Electron capture from He⁺ (n = 2) into Sc²⁰⁺ (n = 13)

An electron in ℝ³ has H = −½Δ − 21/r_A − 2/r_B in atomic units, with A and B fixed R apart. In ξ = (r_A+r_B)/R and η = (r_B−r_A)/R, the level 14rσ of ScHe²²⁺ has axial angular momentum m = 0, no node in ξ and 13 nodes in η, and 15tσ has one more in η (the names are those of the united atom). How close do their energies E come for 20 ≤ R ≤ 26?

Bounds are rounded outwards (lower ones down, upper ones up). Percentages and the tables' bounds on the gap come from the printed numbers.

A's n = 13 parabolic state with n₁ = 0, n₂ = 12 has E ≈ −1.305 − 2/R − 156/(7R²) − 266.7/R³, and B's n = 2 state with n₂ = 1 has E ≈ −1/2 − 21/R − 63/(2R²) − 63/(2R³). To order 1/R these uncertified curves meet at 19/(136/169) = 23.6, and with all their terms at 23.6. Their combinations have 12 + 1 = 13 or 14 nodes in η.

With E = −2p²/R², 2r_Ar_B(H−E) is the sum of X = −∂(ξ²−1)∂ + p²(ξ²−1) − 23Rξ on ξ > 1 and Y = −∂(1−η²)∂ + p²(1−η²) − 19Rη on |η| < 1. Both levels use X's lowest eigenvalue α, with Y's 14th or 15th β. Those never coincide, so 14rσ and 15tσ can't cross. As α + β grows with p and vanishes at a level, the level is above a trial energy exactly when α + β > 0 there. On Laguerre and Legendre series, X and Y are diagonal plus a sum of squares. Dropping the squares beyond a cut gives exact floors under α and β, and zeroing the coefficients beyond it gives ceilings.
At R = 23.4 and p = 20.1, 14rσ has α ≤ −513 and β ≤ 511, so α + β ≤ −2, and 15tσ has α ≥ −513.2 and β ≥ 514.6, so α + β ≥ 1.4. In Y, 404.0(1−η²) − 444.6η crests at η = −0.55 with the value 526.3, 15.7 above 14rσ's β ≈ 510.6, so the electron has to tunnel from B to A.

At 23.4, cuts at N Laguerre and L Legendre terms give:
N | L | 14rσ | 15tσ | apart by at least | time
3 | 23 | [−3.89, −1.38] | [−3.42, −1.24] | overlap | 20 ms
3 | 26 | [−2.90, −1.46] | [−2.68, −1.35] | overlap | 30 ms
3 | 29 | [−1.99, −1.47] | [−1.70, −1.42] | overlap | 30 ms
3 | 32 | [−1.514, −1.483] | [−1.487, −1.459] | overlap | 30 ms
4 | 35 | [−1.4895, −1.4883] | [−1.4636, −1.4629] | 0.0247 | 30 ms
4 | 38 | [−1.4887, −1.4885] | [−1.4632, −1.4630] | 0.0253 | 40 ms

From 20 to 26 the two trade places. The last column has each one's probability (uncertified) of being on B's side of the crest in Y's potential.
R | 14rσ | 15tσ | gap ≤ | on B
20 | [−1.66, −1.65] | [−1.53, −1.52] | 0.14 | 0.76, 0.20
21 | [−1.600, −1.599] | [−1.513, −1.512] | 0.088 | 0.77, 0.21
22.5 | [−1.524, −1.523] | [−1.486, −1.485] | 0.039 | 0.64, 0.32
23.4 | [−1.48859, −1.48858] | [−1.46308, −1.46307] | 0.0256 | 0.27, 0.69
24 | [−1.475, −1.474] | [−1.442, −1.441] | 0.034 | 0.07, 0.88
25 | [−1.459, −1.458] | [−1.403, −1.402] | 0.057 | 0.01, 0.95
26 | [−1.447, −1.446] | [−1.365, −1.364] | 0.083 | <0.01, 0.96

A table says nothing between its rows, but the product RE falls as R grows, by the virial theorem. So on a stretch [x, y] the gap is at least (y × 15tσ's floor at y − x × 14rσ's ceiling at x)/y. For instance,
on [24.9, 26], (24.9×1.459 − 26×1.365)/26 ≥ 0.0322;
on [24.22, 24.9], (24.22×1.47 − 24.9×1.407)/24.9 ≥ 0.0228;
on [23.82, 24.22], (23.82×1.477 − 24.22×1.434)/24.22 ≥ 0.0186;
on [23.54, 23.82], (23.54×1.484 − 23.82×1.449)/23.82 ≥ 0.0175;
on [23.3, 23.54], (23.3×1.491 − 23.54×1.459)/23.54 ≥ 0.0167;
on [23.04, 23.3], (23.04×1.5 − 23.3×1.467)/23.3 ≥ 0.0162;
on [20.7, 22.04], (20.7×1.615 − 22.04×1.495)/22.04 ≥ 0.0218;
on [20, 20.7], (20×1.653 − 20.7×1.518)/20.7 ≥ 0.0791.
10 stretches prove a gap of at least 0.0150, 20 stretches (1.3 s) prove 0.0230, and 45 stretches (2.3 s) prove 0.0250. So the least gap is in [0.0250, 0.0256], which fixes it to 2.4%; its top end is 5.1% of He⁺'s n = 2 binding energy.

The slopes of the two series differ by 19/R² + 18.4/R³ − 706/R⁴ = 0.0338 at R = 23.4. With that, Landau–Zener theory (no bound) gives even odds of capture in one passage at the radial speed π(0.0256)²/(2 ln 2 × 0.0338) = 0.044.